Bosons with frustrated hopping on the diamond chain at filling 1/2

Each site of the infinite diamond chain (each hub A is linked to the next through two B sites, which share a rung) holds any number of bosons, n = b†b. An A site (1/3 of all) has 4 side bonds, and a B site has 2 side bonds and 1 rung bond.
H = Σ_side K_ij + ½ Σ_rung K_ij + Σ u_i, with K_ij = b_i†b_j + h.c. and u = 2n(n − 1).
Bound e, the lowest energy per site at mean density ⟨n⟩ = 1/2.

Bounds and percentage ranges are rounded outwards (lower ends down, upper ends up). Gaps and other percentages come from the printed numbers.

Anderson's bound writes H as a sum of overlapping cluster Hamiltonians h, each at least its lowest level. A chemical potential handles the density: replacing u by v = u + 1.5n shifts e by 0.75. Each h conserves N = Σ n, so small N can be diagonalized (levels at or near the minimum are rounded down, to certified floors). For the tail of large N, h is bounded by a sum of one-site floors, since ±K_ij ≤ n_i + n_j.
A side bond, from A to B, has h = K₁₂ + ¼v₁ + 0.4v₂. On |0, 2⟩, |1, 1⟩, |2, 0⟩ it is [2.8, √2, 0; √2, 0.975, √2; 0, √2, 7/4]. For N = 0…3 the lowest levels are 0, −0.5189, −0.513, 0.086. For whole n the floor is 0.5n² − 1.125n ≥ n − 2.25 on A and 0.8n² − 1.2n ≥ n − 1.4 on B, so h ≥ N − 3.65, which is at least 0.35 from N = 4 on.
A rung bond has h = ½K₁₂ + 0.2(v₁ + v₂). On |0, 2⟩, |1, 1⟩, |2, 0⟩ it is [1.4, ½√2, 0; ½√2, 0.6, ½√2; 0, ½√2, 1.4]. For N = 0…2 the lowest levels are 0, −0.2001, −0.077. For whole n the floor is 0.4n² − 0.6n ≥ 0.6n − 0.8 on each end, so h ≥ 0.6N − 1.6, which is at least 0.2 from N = 3 on.
So e ≥ −0.75 + 4/3 × (−0.5189) + 1/3 × (−0.2001) ≥ −1.509.

For the star of bonds around an A site, let h be 0.95u + 1.66n at the centre, plus the mean of 1.58u + 2.6n + 3.64K over its 4 side neighbours. For N = 0…6 the lowest levels are 0, −0.734, −1.0437, −1.04, −0.735, −0.103, 0.891. For whole n the floor is 1.9n² − 3.88n ≥ 1.32n − 3.3 on the centre and 0.79n² − 1.05n ≥ 1.32n − 1.58 on each of 4 tips, so h ≥ 1.32N − 9.62, which is at least −0.38 from N = 7 on.
For the star of bonds around a B site, let h be 0.15u + 0.33n at the centre, plus the mean of 0.025u + 0.075n + 0.18K over its 2 side neighbours, plus 0.06u + 0.18n + 0.25K for its rung neighbour. For N = 0…8 the lowest levels are 0, −0.07, −0.098, −0.0996, −0.078, −0.033, 0.035, 0.125, 0.238. For whole n the floor is 0.3n² − 0.4n ≥ 0.096n − 0.196 on the centre, 0.025n² − 0.0775n ≥ 0.096n − 0.2955 on each of 2 tips and 0.12n² − 0.19n ≥ 0.096n − 0.166 on one tip, so h ≥ 0.096N − 0.953, which is at least −0.089 from N = 9 on.
The stars add up to H with u replaced by u + 1.81n, so e ≥ −0.905 + 1/3 × (−1.0437) + 2/3 × (−0.0996) ≥ −1.320.

Trial states bound e from above. The best Gutzwiller product of one-site states that was found has probabilities P(0), P(1), … ≈ 0.420, 0.483, 0.092, 0.005, <0.001, … with |⟨b⟩| = 0.79 on A, and 0.616, 0.360, 0.024, <0.001, … with |⟨b⟩| = 0.61 on B; its phases are optimized over a 3-site cell. From its unrounded amplitudes, on-site energy 0.212 and hopping −1.153 give e ≤ −0.941. Products of clusters of 2 sites, holding 1/4 of the side bonds and 1/2 of the rung bonds, give −0.951. Matrix-product states of bond dimension 2, 4, 8 and 12 give −0.984, −0.998, −1.000 and −1.000.

In the table, a cluster's bonds first have equal weights within a class, each with its share of its ends. Then each u, n and bond gets its own weight. The chemical potential is optimized for every entry. Sectors up to the listed N (lower for a row's smaller clusters) are certified one by one. A star's rim is the bonds among its tips. Gaps from the reweighted bounds to −1.000 are relative to T = 1.17, the size of the hopping energy in the matrix-product state.
clusters | sites | N ≤ | states in the largest sector | e ≥ (equal) | e ≥ (reweighted) | gap | seconds
bonds | 2, 2 | 24 | 25 | −1.509 | −1.503 | 43% | 0.4
pairs of adjacent bonds of one class + rung bonds | 3, 3, 2 | 7 | 36 | −1.391 | −1.367 | 31% | 0.3
triangles | 3 | 7 | 36 | −1.107 | −1.107 | 9.1% | 0.05
two triangles on one bond | 4 | 8 | 165 | −1.074 | −1.074 | 6.3% | 0.1
stars | 5, 4 | 10 | 1001 | −1.328 | −1.318 | 27% | 2
stars with their rims | 5, 4 | 10 | 1001 | −1.074 | −1.055 | 4.7% | 2

Once averaged over the lattice's symmetries, a state has the same ⟨n⟩, ⟨u⟩ and ⟨K⟩ throughout each class, and reweighting exploits that. The optimum of the equally weighted stars with their rims has these uncertified averages:
part | averages | its best share of the class's u or K
α: 1 A site of degree 4 | ⟨n⟩ = 0.68, ⟨u⟩ = 0.29 | 0.99
β: 4 B sites of degree 2 | ⟨n⟩ = 0.33, ⟨u⟩ = 0.03 | 0.99
4 side bonds α–β | ⟨K⟩ = −0.91 | 0.99
2 rung bonds β–β | ⟨K⟩ = 0.62 | 1.00
γ: 2 B sites of degree 3 | ⟨n⟩ = 0.48, ⟨u⟩ = 0.10 | 0.01
δ: 2 A sites of degree 2 | ⟨n⟩ = 0.73, ⟨u⟩ = 0.37 | 0.01
4 side bonds γ–δ | ⟨K⟩ = −1.10 | 0.01
1 rung bond γ–γ | ⟨K⟩ = 0.85 | <0.01
After reweighting, and leaving out any cluster whose bonds get almost no weight, ⟨u⟩ = 0.37 on A sites, ⟨u⟩ = 0.06 on B sites, ⟨K⟩ = −1.00 on side bonds and ⟨K⟩ = 0.72 on rung bonds. Leaving the weights of n, of u or of the bonds unoptimized gives −1.061, −1.064 or −1.063. With all weights free, also making equivalent sites agree on every P(n) up to n = 4 adds nothing visible. Thus −1.055 ≤ e ≤ −1.000, and the Gutzwiller bound is too high by 5.0% to 9.8% of T.

With the hopping scaled by s, using reweighted stars with their rims:
s | e ≥ | Gutzwiller e ≤ | its largest |⟨b⟩|
1/4 | −0.213 | −0.173 | 0.62
1/2 | −0.471 | −0.398 | 0.70
3/4 | −0.756 | −0.659 | 0.76
5/4 | −1.361 | −1.234 | 0.81
3/2 | −1.673 | −1.535 | 0.82
2 | −2.304 | −2.149 | 0.84
As e is concave in s, the true hopping energy at s = 1 is at least (−2.304 + 1)/1 = −1.304 and at most (−1 + 0.471)/0.5 = −1.058.